Three-index conditions on a few orbitals: doublet FNiO, (13e, 8o)

The model geometry, chosen for the doublet, is linear, with these bond lengths in Å: Ni–O 1.61; Ni–F 1.72. H is the Coulomb Hamiltonian of 13 electrons in the 8 natural orbitals of a ²B₂ CASSCF/cc-pVDZ solution, with 16 inner orbitals (10 a₁, 3 b₁, 3 b₂) kept full. This finite model is defined by its integrals in double precision, and its lower bounds say nothing about the continuum.

Orbitals (C2v labels; main atomic weights):
1 (a₁): O 2sσ
2 (a₁): σ on Ni; Ni 3d 80%
3 (b₂): O 2pπ
4 (a₂), 5 (a₁): Ni 3dδ
6 (b₁): π(Ni–O); Ni 3d 51%, O 2p 48%
7 (b₂): Ni 3dπ
8 (b₁): π*(Ni–O); O 2p 51%, Ni 3d 46%

The determinant Φ with occupations |22222210⟩ and unpaired spins up lies at −1680.9916 hartree. E is H's lowest doublet eigenvalue, in millihartree (mEh) from there, and −E will be called the correlation energy. On which orbitals must T1 and T2′ be imposed to mend the DQG lower bound?

Energy bounds are rounded outwards (lower ones down, upper ones up). The gaps and percentages that follow come from the printed numbers.

⟨H⟩ is linear in the one- and two-electron density matrices (the moments), so its minimum under conditions that every state obeys is a lower bound, here certified in interval arithmetic. The minimizing moments are called the optimum. With annihilators a, occupations n = a†a and their total N, ⟨B†B⟩ ≥ 0 for any linear combination B of monomials aa (D), a†a† (Q) or a†a (G). For aaa (T1) or a†aa (T2), the three-electron terms cancel in ⟨B†B + BB†⟩ ≥ 0. T2′ is ⟨B†B + CC†⟩ ≥ 0, where C is of type a†aa and B adds single annihilators to it. With S_z = S = 1/2, the sum rules are ⟨X(N↑ − 7)⟩ = ⟨X(N↓ − 6)⟩ = ⟨XS₊⟩ = 0 for X = 1 or a†a.

Full CI (42 ²B₂ functions) gives a state Ψ with the leading weights |22222210⟩ 0.659, |22222012⟩ 0.181, |22222111⟩ 0.082, |22211221⟩ 0.027, |22122121⟩ 0.020, |22211122⟩ 0.016 and occupations 2.000, 1.997, 1.967, 1.954, 1.954, 1.507, 1.076, 0.546. Another doublet lies only about 6.3 mEh higher, so an optimum may resemble a mixture of states more than Ψ. Ψ proves E ≤ −194.3739 and is numerically exact, so a lower bound's gap to that is its own slack. DQG gives E ≥ −199.81 in 1.3 s, a gap of 5.4361 mEh, or 2.8% of the correlation energy.

Restricted to k orbitals, T1 and T2′ are matrices with one row for each operator, or C(2k,3) + 2k C(2k,2) + 2k rows. The DQG optimum, with (uncertified) occupations 2.000, 1.994, 1.755, 1.947, 1.947, 1.600, 1.010, 0.748, violates them by over 10⁻⁵ on 3 of the 28 pairs, 26 of the 56 triples and 56 of the 70 quadruples of orbitals. An eigenvalue is the least value of a condition's mean square over B with coefficients of norm 1. Each line below adds the conditions on one of the most violated sets to DQG, or on all sets of a size at once, as separate matrices.
orbitals | rows | lowest eigenvalue | E ≥ | DQG gap closed
{1,4} | 32 | −0.00006 | −199.81 | 0%
{1,7} | 32 | −0.00002 | −199.81 | 0%
{6,7,8} | 116 | −0.018 | −199.22 | 11%
{3,7,8} | 116 | −0.0045 | −199.79 | 0.4%
{3,6,7} | 116 | −0.0038 | −199.78 | 0.6%
{3,6,7,8} | 288 | −0.031 | −196.327 | 64%
{5,6,7,8} | 288 | −0.018 | −199.20 | 11%
{4,6,7,8} | 288 | −0.018 | −199.19 | 11%
{2,6,7,8} | 288 | −0.018 | −199.22 | 11%
all pairs | 896 | – | −199.81 | 0%
all triples | 6496 | – | −199.14 | 12%

Now grow the best of those quadruples, 3 [O 2pπ], 6 [π(Ni–O)], 7 [Ni 3dπ] and 8 [π*(Ni–O)], by adding each time the orbital that exposes the lowest eigenvalue. The DQG optimum violates T2′ on the set. Take B₁ = a†₈↑a₇↓a₃↓ and B₂ = a†₆↑a₇↓a₃↓ (braces are anticommutators).
rounded mean of | Ψ | DQG
{B₁†, B₁} = n₃↓n₇↓(1−n₈↑) + (1−n₃↓)(1−n₇↓)n₈↑ = n₈↑ + n₃↓n₇↓ − n₃↓n₈↑ − n₇↓n₈↑ | 0.019 | 0.003
{B₂†, B₂} = n₃↓(1−n₆↑)n₇↓ + (1−n₃↓)n₆↑(1−n₇↓) | 0.011 | −0.002
{B₁†, B₂} = −[n₃↓n₇↓ − (1−n₃↓)(1−n₇↓)]a†₆↑a₈↑ = (1 − n₃↓ − n₇↓)a†₆↑a₈↑ | −0.014 | −0.023
The last column's −0.002 for B₂ is already impossible, and the cross term makes it worse. For B = B₁ + B₂, ⟨B†B + BB†⟩ = 0.003 − 0.002 − 2×0.023 = −0.045, against 0.002 in Ψ. With 288 rows on {3,6,7,8} (1.3 s), E ≥ −196.327: 64% of the DQG gap is closed.

Adding orbital 1, 2, 4 or 5 would expose an eigenvalue of −0.0015, −0.0013, −0.0034 or −0.0034, so 5 [Ni 3dδ] is next. The previous optimum violates T2′ on the enlarged set. Take B₁ = a†₃↑a₆↓a₅↓ and B₂ = a†₃↑a₈↓a₅↓.
rounded mean of | Ψ | optimum
{B₁†, B₁} = (1−n₃↑)n₅↓n₆↓ + n₃↑(1−n₅↓)(1−n₆↓) = n₃↑ − n₃↑n₅↓ − n₃↑n₆↓ + n₅↓n₆↓ | 0.00261 | 0.03089
{B₂†, B₂} = (1−n₃↑)n₅↓n₈↓ + n₃↑(1−n₅↓)(1−n₈↓) | 0.00426 | 0.01778
{B₁†, B₂} = [(1−n₃↑)n₅↓ − n₃↑(1−n₅↓)]a†₆↓a₈↓ = −(n₃↑ − n₅↓)a†₆↓a₈↓ | −0.00321 | −0.02398
In the last column the cross term's size exceeds the Cauchy–Schwarz limit √(0.03089×0.01778) = 0.02344. For B = 2B₁ + 3B₂, ⟨B†B + BB†⟩ = 4×0.03089 + 9×0.01778 − 12×0.02398 = −0.00418, against 0.01026 in Ψ. With 580 rows on {3,5,6,7,8} (1.7 s), E ≥ −195.875: 72% of the DQG gap is closed.

Adding orbital 1, 2 or 4 would expose an eigenvalue of −0.00074, −0.0014 or −0.0053, so 4 [Ni 3dδ] is next. The previous optimum violates T2′ on the enlarged set. Take B₁ = a†₈↑a₄↓a₃↓, B₂ = a†₆↑a₇↓a₄↓, B₃ = a†₈↑a₇↓a₄↓ and B₄ = a†₃↑a₇↓a₅↓, with {B₁†, B₄} = 0.
rounded mean of | Ψ | optimum
{B₁†, B₁} = n₃↓n₄↓(1−n₈↑) + (1−n₃↓)(1−n₄↓)n₈↑ = n₈↑ + n₃↓n₄↓ − n₃↓n₈↑ − n₄↓n₈↑ | 0.6718 | 0.6339
{B₂†, B₂} = n₄↓(1−n₆↑)n₇↓ + (1−n₄↓)n₆↑(1−n₇↓) | 0.0196 | 0.0198
{B₃†, B₃} = n₄↓n₇↓(1−n₈↑) + (1−n₄↓)(1−n₇↓)n₈↑ | 0.0099 | 0.0139
{B₄†, B₄} = (1−n₃↑)n₅↓n₇↓ + n₃↑(1−n₅↓)(1−n₇↓) | 0.0016 | 0.0036
{B₁†, B₂} = [n₄↓ + (1−n₄↓)]a†₃↓a†₆↑a₈↑a₇↓ = a†₃↓a†₆↑a₈↑a₇↓ | −0.0994 | −0.1018
{B₁†, B₃} = −[n₄↓(1−n₈↑) − (1−n₄↓)n₈↑]a†₃↓a₇↓ = −(n₄↓ − n₈↑)a†₃↓a₇↓ | −0.0547 | −0.0581
{B₂†, B₃} = −[n₄↓n₇↓ − (1−n₄↓)(1−n₇↓)]a†₈↑a₆↑ = (1 − n₄↓ − n₇↓)a†₈↑a₆↑ | 0.0130 | 0.0139
{B₂†, B₄} = [n₇↓ + (1−n₇↓)]a†₃↑a†₄↓a₆↑a₅↓ = a†₃↑a†₄↓a₆↑a₅↓ | 0.0000 | 0.0022
{B₃†, B₄} = [n₇↓ + (1−n₇↓)]a†₃↑a†₄↓a₈↑a₅↓ = a†₃↑a†₄↓a₈↑a₅↓ | 0.0000 | −0.0017
For B = B₁ + 8B₂ − 5B₃ − 6B₄, the last column gives ⟨B†B + BB†⟩ = 0.6339 + 64×0.0198 + 25×0.0139 + 36×0.0036 − 16×0.1018 + 10×0.0581 − 80×0.0139 − 96×0.0022 − 60×0.0017 = −0.0948, against 0.1479 in Ψ. With 1,024 rows on {3,4,5,6,7,8} (3.1 s), E ≥ −195.037: 88% of the DQG gap is closed.

Adding orbital 1 or 2 would expose an eigenvalue of −0.00041 or −0.0030, so 2 [σ on Ni] is next. The previous optimum violates T2′ on the enlarged set. Take B₁ = a†₅↑a₈↓a₅↓, B₂ = a†₄↑a₃↓a₂↓, B₃ = a†₂↑a₆↓a₅↓ and B₄ = a†₄↑a₅↓a₃↓, with {B₁†, B₂} = {B₂†, B₃} = 0.
rounded mean of | Ψ | optimum
{B₁†, B₁} = (1−n₅↑)n₅↓n₈↓ + n₅↑(1−n₅↓)(1−n₈↓) = n₅↑ − n₅↑n₅↓ − n₅↑n₈↓ + n₅↓n₈↓ | 0.007442 | 0.008314
{B₂†, B₂} = n₂↓n₃↓(1−n₄↑) + (1−n₂↓)(1−n₃↓)n₄↑ | 0.007451 | 0.008189
{B₃†, B₃} = (1−n₂↑)n₅↓n₆↓ + n₂↑(1−n₅↓)(1−n₆↓) | 0.003095 | 0.003702
{B₄†, B₄} = n₃↓(1−n₄↑)n₅↓ + (1−n₃↓)n₄↑(1−n₅↓) | 0.002705 | 0.003429
{B₁†, B₃} = −[n₅↓ + (1−n₅↓)]a†₂↑a†₈↓a₆↓a₅↑ = −a†₂↑a†₈↓a₆↓a₅↑ | 0.001019 | 0.001358
{B₁†, B₄} = −[n₅↓ + (1−n₅↓)]a†₄↑a†₈↓a₅↑a₃↓ = −a†₄↑a†₈↓a₅↑a₃↓ | 0.001386 | 0.001433
{B₂†, B₄} = −[n₃↓(1−n₄↑) − (1−n₃↓)n₄↑]a†₂↓a₅↓ = −(n₃↓ − n₄↑)a†₂↓a₅↓ | −0.003423 | −0.004666
{B₃†, B₄} = [n₅↓ + (1−n₅↓)]a†₄↑a†₆↓a₃↓a₂↑ = a†₄↑a†₆↓a₃↓a₂↑ | −0.000874 | −0.001172
For B = 2B₁ − 5B₂ − 4B₃ − 9B₄, the last column gives ⟨B†B + BB†⟩ = 4×0.008314 + 25×0.008189 + 16×0.003702 + 81×0.003429 − 16×0.001358 − 36×0.001433 − 90×0.004666 − 72×0.001172 = −0.002678, against 0.047470 in Ψ. With 1,652 rows on {2,3,4,5,6,7,8} (8.5 s), E ≥ −194.4262: 99.0% of the DQG gap is closed.

Orbital 1 [O 2sσ] comes last. The previous optimum violates T2′ on the enlarged set. Take B₁ = a†₁↓a₅↑a₃↓ and B₂ = a†₁↓a₇↓a₁↑.
rounded mean of | Ψ | optimum
{B₁†, B₁} = (1−n₁↓)n₃↓n₅↑ + n₁↓(1−n₃↓)(1−n₅↑) = n₁↓ − n₁↓n₃↓ − n₁↓n₅↑ + n₃↓n₅↑ | 0.001541 | 0.001583
{B₂†, B₂} = n₁↑(1−n₁↓)n₇↓ + (1−n₁↑)n₁↓(1−n₇↓) | 0.000006 | 0.000013
{B₁†, B₂} = [(1−n₁↓) + n₁↓]a†₃↓a†₅↑a₇↓a₁↑ = a†₃↓a†₅↑a₇↓a₁↑ | −0.000043 | −0.000228
In the last column the cross term's size exceeds the Cauchy–Schwarz limit √(0.001583×0.000013) = 0.000143. For B = B₁ + 5B₂, ⟨B†B + BB†⟩ = 0.001583 + 25×0.000013 − 10×0.000228 = −0.000372, against 0.001261 in Ψ. With 2,496 rows on {1,2,3,4,5,6,7,8} (20 s), E ≥ −194.3753: 99.97% of the DQG gap is closed, and 0.0014 mEh (0.00072% of the correlation energy) is left.

So 4 of the 8 orbitals, with 12% of the rows, bring 64% of what all 8 gain.